Two bosons and an impurity in a one-dimensional trap

Two identical bosons A of mass 4 and an atom B of mass 1 move on a continuous line, each in a harmonic trap with ħ = ω = 1. Pairs repel by gδ(x − x′), with g(AA) = 2 and g(AB) = 5. E is the second level of odd parity of the internal motion, without the centre of mass's ½.

Bounds are rounded outwards (lower ones down, upper ones up). Gaps come from the printed numbers.

In mass-scaled coordinates this is a plane oscillator, where a pair of reduced mass μ makes a δ line of strength γ = g√μ: 2√2 = 2.8284 for AA and 5√(4/5) = 4.4721 for AB. Each ordering fills a wedge of angle φ, with cos²φ = 2 × (4/5)/4² = 1/10 (71.565°) for AAB and cos²φ = (4/5) × (4/5)/1² = 16/25 (36.870°) for ABA. Free levels are 2, 4, 4, 6, 6, 6, 8, 8, …, and hard cores on all three pairs give 3 + 180°/71.565° in AAB, so 4 ≤ E ≤ 5.516.

In the free states with (3, 0) and (1, 2) quanta along and across AA, √π V = 2.8284 × [[1, 0], [0, 1/2]] + 2 × 4.4721 × [[49/400, −0.1169], [−0.1169, 31/80]] ≈ [[3.924, −1.046], [−1.046, 4.880]], with eigenvalues 3.252 and 5.552, so first order estimates 4 + 3.252/√π = 5.835, beyond even the hard-core value.

Weinstein weakens each line by letting it act on only n Hermite modes. With G their free resolvent, each negative eigenvalue of 1/γ + G(ε) is a level lifted above ε. Take ε = 4.19 and the mode x exp(−x²/2), which leaves 2.69 for the motion across. On one line G = Γ(−1.095)/2Γ(−0.595) = −1.390200. Between lines whose directions differ by θ, √π G = Σⱼ C(2j, j) 4⁻ʲ cos²ʲ⁻¹θ (cos²θ − 2j sin²θ)/(2j + 2 − ε):
AA and AB, θ = 71.565°: √(1/10) × [−1/2.19 + (17/20)/0.19 − (21/160)/1.81 − (53/3200)/3.81 − 0.00194/5.81 + …], so the whole series gives G = 0.702916
AB and the other AB, θ = 180° − 36.870°: −√(16/25) × [−1/2.19 + (1/25)/0.19 − (24/125)/1.81 − (608/3125)/3.81 − 0.161/5.81 + …], so G = 0.211739.
On AA and the normalized sum of the AB modes (whose coupling to AA gains √2), 1/γ + G = [[0.353553 − 1.390200, 0.994073], [0.994073, 0.223607 − 1.390200 + 0.211739]], with eigenvalues −1.99 and −0.00084. Of three free levels under 4.19, one can stay, so E ≥ 4.19. At 4.24, [[−0.717, 0.761], [0.761, −0.618]] lifts one of three, too few.

Rayleigh–Ritz with polynomials in each wedge's polar coordinates gives upper bounds. Gaps are relative to the shift from 4, about 0.883.
n | trial functions | lower | upper | gap | time
1 | hard cores | 4.19 | 5.52 | 151% | 60 ms
2 | hard cores | 4.87 | 5.52 | 74% | 70 ms
4 | 40 | 4.88198 | 4.88276 | 0.088% | 90 ms
8 | 84 | 4.882610 | 4.882704 | 0.011% | 0.14 s
16 | 180 | 4.882688 | 4.882703 | 0.0017% | 0.28 s
32 | 288 | 4.8827003 | 4.8827027 | 0.00027% | 0.72 s
So 4.8827003 ≤ E ≤ 4.8827027. Eight modes give 4.151 without AA (whose trial ⟨V⟩ is 0.328) and 4.541 without AB (whose trial ⟨V⟩ is 0.084).

The same methods enclose the other low levels of this symmetry.
level | free | bounds (lower at n = 8) | all cores hard
lowest | 2 | [2.966512, 2.966541] | 1 + 180°/71.565° ≈ 3.515 in AAB
third | 4 | [5.308263, 5.308267] | 1 + 360°/71.565° ≈ 6.030 in AAB
fourth | 6 | [6.82057, 6.82078] | 5 + 180°/71.565° ≈ 7.515 in AAB
fifth | 6 | [7.250617, 7.250636] | 3 + 360°/71.565° ≈ 8.030 in AAB
sixth | 6 | [7.646185, 7.646200] | 1 + 540°/71.565° ≈ 8.546 in AAB

Scaling all couplings:
g(AA), g(AB) | lower at n = 16 | upper
0.2, 0.5 | 4.1657159 | 4.1657160
1, 2.5 | 4.5977871 | 4.5977914
4, 10 | 5.139710 | 5.139740
20, 50 | 5.431471 | 5.431528